A particle in a polyomino of 16 squares

A · B · C ·
D E F G H I
J K L M N ·
O P · · · ·

A to P are unit squares. Bound the lowest eigenvalue λ of the continuum −∇² in the lettered region, with ψ = 0 on its walls. Then bound the probabilities of some well-occupied squares.

Bounds, including those on probabilities, are rounded outwards (lower ones down, upper ones up). Gaps and the probabilities' ranges come from the printed bounds.

Enlarging the region lowers λ, so the enclosing 6×4 box gives λ ≥ π²(1/36 + 1/16) ≥ 0.8910. Rounding it into a disc of the same area 16 also lowers it (Faber–Krahn), so λ ≥ 2.4048²π/16 ≥ 1.135. Along a wall-to-wall chord of length ℓ, the kinetic energy is at least π²/ℓ² per unit probability. Summed over the axis-parallel chords through a point, 1/ℓ² is 1/36 + 1/16 = 13/144 in D; 1/25 + 1/16 = 41/400 in J; 1/36 + 1/9 = 5/36 in E, F and H; 1/25 + 1/9 = 34/225 in K, L and N; 1/36 + 1/4 = 5/18 in G; 1/25 + 1/4 = 29/100 in M; and no less in A, B, C, I, O and P. So λ ≥ 13π²/144 ≥ 0.8910.

The inscribed 5×2 rectangle DEFGHJKLMN gives λ ≤ 29π²/100 ≤ 2.863. A better trial state mixes the normalized ground states of three rectangles, each extended by zero: u₁ on DEFGHJKLMN (5×2, level 2.863), u₂ on DEJKOP (2×3, level 3.565) and u₃ on BFL (1×3, level 10.97). Where they overlap, (∫uᵢuⱼ, ∫∇uᵢ·∇uⱼ) is (0.369, 0.551) for u₁u₂; (0.457, 0.682) for u₁u₃. These are rounded to the safe side, and ψ = 10u₁ + 5u₂ + u₃ has ∫ψ² ≥ 172.04 and ∫|∇ψ|² ≤ 455.135, so λ ≤ 2.646.

Hersch's method gives each shared edge its own number p, and adds p∫ψ² over that edge to the energy on one side and −p∫ψ² on the other, which changes nothing in total. Each square then separates into intervals with these Robin coefficients at their ends (∞ at walls), and λ is at least the lowest square's level. The table gives each interval's two coefficients and its ground state, with rounded constants and coordinates measured within the square, and adds up the exact levels, each rounded down.

square | x ends: ground state | y ends: ground state | level ≥
A | (∞, ∞): sin(πx) | (−2.79, ∞): sinh(2.77(1−y)) | 9.869 − 7.663 = 2.206
B | (∞, ∞): sin(πx) | (−2.79, ∞): sinh(2.77(1−y)) | 9.869 − 7.663 = 2.206
C | (∞, ∞): sin(πx) | (−2.79, ∞): sinh(2.77(1−y)) | 9.869 − 7.663 = 2.206
D | (∞, −0.44): sin(1.23x) | (−0.41, 2.79): sin(0.822(1−y) + 0.29) | 1.503 + 0.674 = 2.177
E | (0.44, −0.23): cos(0.319x − 0.94) | (−0.19, ∞): sin(1.44(1−y)) | 0.101 + 2.072 = 2.173
F | (0.23, 0.76): cos(0.929x − 0.24) | (−0.04, 2.79): sin(1.15(1−y) + 0.39) | 0.862 + 1.313 = 2.175
G | (−0.76, 0.55): cosh(0.820(1−x) + 0.81) | (0.2, ∞): sin(1.69(1−y)) | −0.674 + 2.851 = 2.177
H | (−0.55, 2.79): sin(0.632(1−x) + 0.22) | (0.28, 2.79): sin(1.33(1−y) + 0.45) | 0.399 + 1.775 = 2.174
I | (−2.79, ∞): sinh(2.77(1−x)) | (∞, ∞): sin(πy) | −7.663 + 9.869 = 2.206
J | (∞, −0.57): sin(1.09x) | (0.69, 0.41): cos(0.996y − 0.61) | 1.184 + 0.992 = 2.176
K | (0.57, 0.53): cos(1.00x − 0.52) | (1.38, 0.19): cos(1.08y − 0.91) | 1.005 + 1.167 = 2.172
L | (−0.53, 0.39): cosh(0.603(1−x) + 0.77) | (∞, 0.04): sin(1.60y) | −0.364 + 2.546 = 2.182
M | (−0.39, 0.89): sin(0.362(1−x) + 0.39) | (∞, −0.2): sin(1.43y) | 0.130 + 2.050 = 2.180
N | (−0.89, ∞): sin(0.568(1−x)) | (∞, −0.28): sin(1.37y) | 0.322 + 1.874 = 2.196
O | (∞, −0.52): sin(1.14x) | (∞, −0.69): sin(0.935y) | 1.309 + 0.874 = 2.183
P | (0.52, ∞): sin(1.85(1−x)) | (∞, −1.38): sinh(1.11y) | 3.405 − 1.231 = 2.174

Hence λ ≥ 2.172, set by K. Subdividing tightens this. Each row below uses the optimal p on its grid for the lower bound, and Rayleigh–Ritz with piecewise biquadratic functions for the upper one. Graded parts grow as 1:3:5:… from both ends.

parts per side | numbers p | functions | lower | upper | gap/upper | time
1 | 20 | 41 | 2.177 | 2.377 | 8.4% | 10 ms
2 equal | 104 | 209 | 2.240 | 2.352 | 4.8% | 30 ms
4 equal | 464 | 929 | 2.289 | 2.342 | 2.3% | 50 ms
8 equal | 1952 | 3905 | 2.315 | 2.339 | 1.0% | 0.2 s
8 graded | 1952 | 3905 | 2.324 | 2.337 | 0.56% | 0.2 s
16 graded | 8000 | 16001 | 2.3324 | 2.3358 | 0.15% | 1.4 s

The certificate's 2.172 closes 86% of the gap between Faber–Krahn's 1.135 and the upper bound 2.3358.

Add a potential ±v where the ground state has probability P. As a trial state it gives λ(±v) ≤ λ ± vP, so with λ ≤ 2.3358, Hersch's lower bounds on λ(+v) and λ(−v) confine P.

place | v | λ(+v) ≥ | λ(−v) ≥ | proved range of P | best trial state
K | 0.5 | 2.4413 | 2.2003 | 21.1% to 27.1% | 24.1%
F | 0.5 | 2.4025 | 2.2453 | 13.3% to 18.1% | 15.6%
E | 0.5 | 2.3988 | 2.2532 | 12.6% to 16.6% | 14.5%
L | 0.5 | 2.3946 | 2.2577 | 11.7% to 15.7% | 13.7%